Lowest level of a quantum-well structure with 150 meV barriers

In this cross-section the outer rectangles reach to infinity. The inner columns are 6, 8 and 6 nm wide, and the inner rows, from the top, 4 and 6 nm high.

  1   [2]   3    4    5
  6   [7]   8   [9] [10]
 11  [12] [13] [14]  15
 16   17   18   19   20

Brackets mark the well material, with V = 0 and effective mass m = 0.067. Elsewhere V = 150 meV and m = 0.084. Bound the lowest level E of −∇·c∇ + V in the plane, where c = (38.1/m) meV·nm², and its binding energy below the continuum of the quantum wells. Where is the coarse lower bound's slack?

Bounds, including those on the binding energy, are rounded outwards (lower ones down, upper ones up). Gaps and binding energies come from the printed bounds.

In meV and nm, c = 568.7 in the well and 453.6 outside. Motion along any one column or row costs at least that line's one-dimensional lowest level ε.

line | well widths | ε ≥
column 1, 6, 11, 16 | no well | 150
column 2, 7, 12, 17 | unbounded | 0
column 3, 8, 13, 18 | 6 nm | 50.7
column 4, 9, 14, 19 | 10 nm | 26.9
column 5, 10, 15, 20 | 4 nm | 75.2
row 1, 2, 3, 4, 5 | 6 nm | 50.7
row 6, 7, 8, 9, 10 | 6 nm and unbounded | 0
row 11, 12, 13, 14, 15 | 20 nm | 9.4
row 16, 17, 18, 19, 20 | no well | 150

The outermost lines put the continuum's edge between 50.7143 and 50.7144. With ε as the potential along the other axis, and the smaller c throughout, the adiabatic bound is E ≥ 34.3 by columns and 24.2 by rows. Hard walls around a 6 nm strip give E ≤ 568.7×π²/36 ≤ 156.0, too high to show binding.

Hersch's method gives each shared border its own number p, and adds p∫ψ² over that border to the energy on one side and −p∫ψ² on the other, which changes nothing in total. Each rectangle then separates into intervals with these Robin coefficients at their ends (c∂ψ/∂n + pψ = 0), and E is at least the lowest rectangle's level. The table gives each interval's two coefficients and its ground state, with rounded constants and coordinates measured within the rectangle, and adds up the exact levels, each rounded down.

rectangle | x ends: ground state | y ends: ground state | level ≥
1 | (open, −214): exp(0.472x) | (−32, open): exp(−0.0706y) | 150 − 101.0 − 2.3 = 46.7
2 | (214, 208): cos(0.298x − 0.90) | (−48, open): exp(−0.0844y) | 50.5 − 4.1 = 46.4
3 | (−208, −144): cosh(0.462(8−x) − 0.84) | (−54, open): exp(−0.119y) | 150 − 96.7 − 6.5 = 46.8
4 | (144, 56): cos(0.236x − 0.93) | (−240, open): exp(−0.529y) | 150 + 25.2 − 127.0 = 48.2
5 | (−56, open): exp(−0.123x) | (−208, open): exp(−0.459y) | 150 − 7.0 − 95.4 = 47.6
6 | (open, −226): exp(0.498x) | (14, 32): cos(0.155y − 0.20) | 150 − 112.7 + 10.9 = 48.2
7 | (226, 122): cos(0.273x − 0.97) | (−22, 48): cos(0.0877y + 0.42) | 42.2 + 4.3 = 46.5
8 | (−122, −100): cosh(0.300(8−x) − 0.94) | (−160, 54): cosh(0.372(4−y) + 0.33) | 150 − 40.8 − 62.8 = 46.4
9 | (100, 100): cos(0.223x − 0.67) | (−48, 240): sin(0.182(4−y) + 0.41) | 28.2 + 18.9 = 47.1
10 | (−100, open): exp(−0.176x) | (110, 208): cos(0.337y − 0.52) | −17.6 + 64.5 = 46.9
11 | (open, −228): exp(0.503x) | (152, −14): sin(0.157y + 0.44) | 150 − 114.7 + 11.1 = 46.4
12 | (228, 6): sin(0.195x + 0.45) | (224, 22): sin(0.210y + 0.49) | 21.6 + 25.1 = 46.7
13 | (−6, 8): cos(0.0170x + 0.56) | (222, 160): cos(0.286y − 0.94) | 0.1 + 46.5 = 46.6
14 | (−8, 186): sin(0.169(6−x) + 0.48) | (224, 48): sin(0.232y + 0.53) | 16.1 + 30.4 = 46.5
15 | (−186, open): exp(−0.410x) | (128, −110): sinh(0.240y + 1.3) | 150 − 76.3 − 26.3 = 47.4
16 | (open, −154): exp(0.340x) | (open, −152): exp(0.335y) | 150 − 52.3 − 51.0 = 46.7
17 | (154, −24): sin(0.136x + 0.38) | (open, −224): exp(0.494y) | 150 + 8.4 − 110.7 = 47.7
18 | (24, 30): cos(0.117x − 0.42) | (open, −222): exp(0.489y) | 150 + 6.2 − 108.7 = 47.5
19 | (−30, 174): sin(0.129(6−x) + 0.32) | (open, −224): exp(0.494y) | 150 + 7.5 − 110.7 = 46.8
20 | (−174, open): exp(−0.384x) | (open, −128): exp(0.282y) | 150 − 66.8 − 36.2 = 47.0

Hence E ≥ 46.4, set by rectangles 2, 8 and 11. Subdividing tightens this. Each row below uses the optimal p on its grid for the lower bound, and Rayleigh–Ritz with piecewise biquadratic functions for the upper one. Those end in exponential tails.

parts per inner side | per open side | numbers p | lower | upper | gap/binding | time
1 | 1 | 31 | 46.75 | 49.07 | 77% | 5 ms
2 | 2 | 142 | 47.31 | 47.97 | 22% | 20 ms
4 | 4 | 604 | 47.59 | 47.72 | 4.3% | 40 ms
8 | 8 | 2488 | 47.669 | 47.700 | 1.0% | 0.2 s
16 | 17 | 10676 | 47.6905 | 47.6978 | 0.24% | 1.1 s

It binds by 3.0165 to 3.0239 meV (the table divides by the first), where the adiabatic bound allows 16.5 and the certificate 4.4.

With undivided rectangles, the best p makes all 20 levels equal, and their Lagrange multipliers act as probabilities. On the best trial state the 20 inequalities have a total slack of 47.6978 − 46.75 ≈ 0.95. The shares, uncertified, are:

rectangle | multiplier | trial probability | slack
13 | 27.1% | 26.0% | 13.2%
12 | 15.6% | 16.7% | 12.6%
2 | 13.5% | 14.9% | 1.5%
7 | 11.4% | 11.3% | 9.7%
14 | 12.0% | 11.3% | 9.4%
9 | 5.3% | 4.7% | 8.8%
8 | 4.2% | 4.5% | 25.0%
18 | 2.0% | 1.9% | 0.2%
3 | 1.3% | 1.6% | 7.2%
1 | 1.2% | 1.3% | 0.1%
10 | 1.8% | 1.2% | 2.9%
17 | 0.8% | 0.9% | 0.2%
11 | 0.7% | 0.8% | 0.2%
6 | 0.8% | 0.8% | 0.1%
15 | 0.8% | 0.8% | 6.8%
19 | 0.7% | 0.7% | 0.2%
4 | 0.4% | 0.4% | 1.1%
the other three together | 0.4% | 0.2% | 0.8%